The low levels of He₆H₉²⁰⁺ as a centred octahedron with a larger concentric cube

Nucleus 1 (charge 1) is at the origin; nuclei 2–7 (charge 2) are 1.2 from the origin along ±x, ±y and ±z; nuclei 8–15 (charge 1) are 1.8 from the origin along (±1,±1,±1). They are held fixed. An electron in ℝ³, at distances r₁, …, r₁₅ from them, has H = −½Δ − 1/r₁ − 2/r₂ − … − 2/r₇ − 1/r₈ − … − 1/r₁₅ in atomic units. Which levels lie below −10.125, and in what order?

Bounds are rounded outwards (lower ones down, upper ones up). Gaps come from the printed bounds.

The point group Oh makes the sites within {2–7} and {8–15} equivalent. Its 10 symmetry sectors are named here by a function that belongs to each, about the centroid, (s) being the invariant one; (x²−y²) is 2-fold, and (x,y,z) and (xy) are 3-fold. The second level of (s) is called 2(s). One s orbital on each of the 15 sites spans 3×(s), 2×(x,y,z), (xy), (x²−y²) and (xyz).

The table gives the distances Rᵢⱼ and, from their unrounded values, the potential of the other charges Zⱼ and ⟨H⟩ (rounded up) in each nucleus's own 1s orbital.
site | to 1 | to 2–7 | to 8–15 | Σ Zⱼ/Rᵢⱼ | 1s energy
1 | – | 1.2 (×6) | 1.8 (×8) | 14.4 | −12.6
2 | 1.2 | 1.70 (×4), 2.4 | 1.48 (×4), 2.68 (×4) | 10.6 | −12.5
8 | 1.8 | 1.48 (×3), 2.68 (×3) | 2.08 (×3), 2.94 (×3), 3.6 | 9.60 | −9.40

By Birman–Schwinger, the levels below −(4.5)²/2 are as many as the eigenvalues above 4.5 of Σ ZᵢPᵢₙ/n, where Zᵢ is site i's charge and Pᵢₙ projects on its shell n of Sturmians (hydrogen orbitals with exponent 4.5) in the inner product of −½Δ + 10.125. Past shell N, replacing 1/n by 0 can only lower that count, and by 1/(N+1) only raise it. The larger count is finite once 21/(N+1) < 4.5, from N = 4 on. Interval arithmetic gives these numbers of levels in each sector, and of states in all:
N | (s) | (x,y,z) | (xy) | (x²−y²) | others | states | time
2 | ≥0 | ≥0 | ≥0 | ≥0 | ≥0 | ≥0 | 10 ms
3 | ≥0 | ≥0 | ≥0 | ≥0 | ≥0 | ≥0 | 10 ms
4 | 1–8 | 0–9 | 0–5 | 0–5 | 0–9 | 1–80 | 50 ms
6 | 1–2 | 1–2 | 0–1 | 0–1 | 0 | 4–13 | 80 ms
8 | 2 | 1 | 0–1 | 1 | 0 | 7–10 | 0.2 s
12 | 2 | 1 | 1 | 1 | 0 | 10 | 1.6 s
So exactly 10 states, not counting spin, lie below −10.125.

Moving the exponent from 4.5 until a count changes encloses each level E.
level | N=4 (0.1 s) | N=8 (0.2 s) | N=14 (4.1 s) | functions | last gap/(−E)
1(s) | [−17.2, −10.6] | [−14.59, −14.42] | [−14.546, −14.528] | 455 | 0.1%
2(s) | [−14.9, −6.0] | [−11.22, −10.71] | [−11.110, −11.073] | 455 | 0.3%
1(x,y,z) | [−17.0, −8.1] | [−12.96, −12.52] | [−12.847, −12.804] | 1080 | 0.3%
1(xy) | [−13.1, −5.4] | [−10.46, −10.10] | [−10.4327, −10.4255] | 1004 | 0.07%
1(x²−y²) | [−17.0, −6.2] | [−12.03, −11.12] | [−11.802, −11.717] | 697 | 0.7%
Of 9 pairs of levels in different sectors, these columns order 0, 8 and 9. N = 14 proves 1(s) < 1(x,y,z) < 1(x²−y²) < 2(s) < 1(xy).

The first excitation, to 1(x,y,z), costs between 1.68 and 1.75.

With all lengths times 0.5, N = 14 gives 1(s) in [−26.6342, −26.6243], 1(x,y,z) in [−21.589, −21.571], 1(x²−y²) in [−17.374, −17.337], 2(s) in [−16.9352, −16.9288] and 1(xy) in [−16.2545, −16.2483]. So these levels have the same order at both sizes.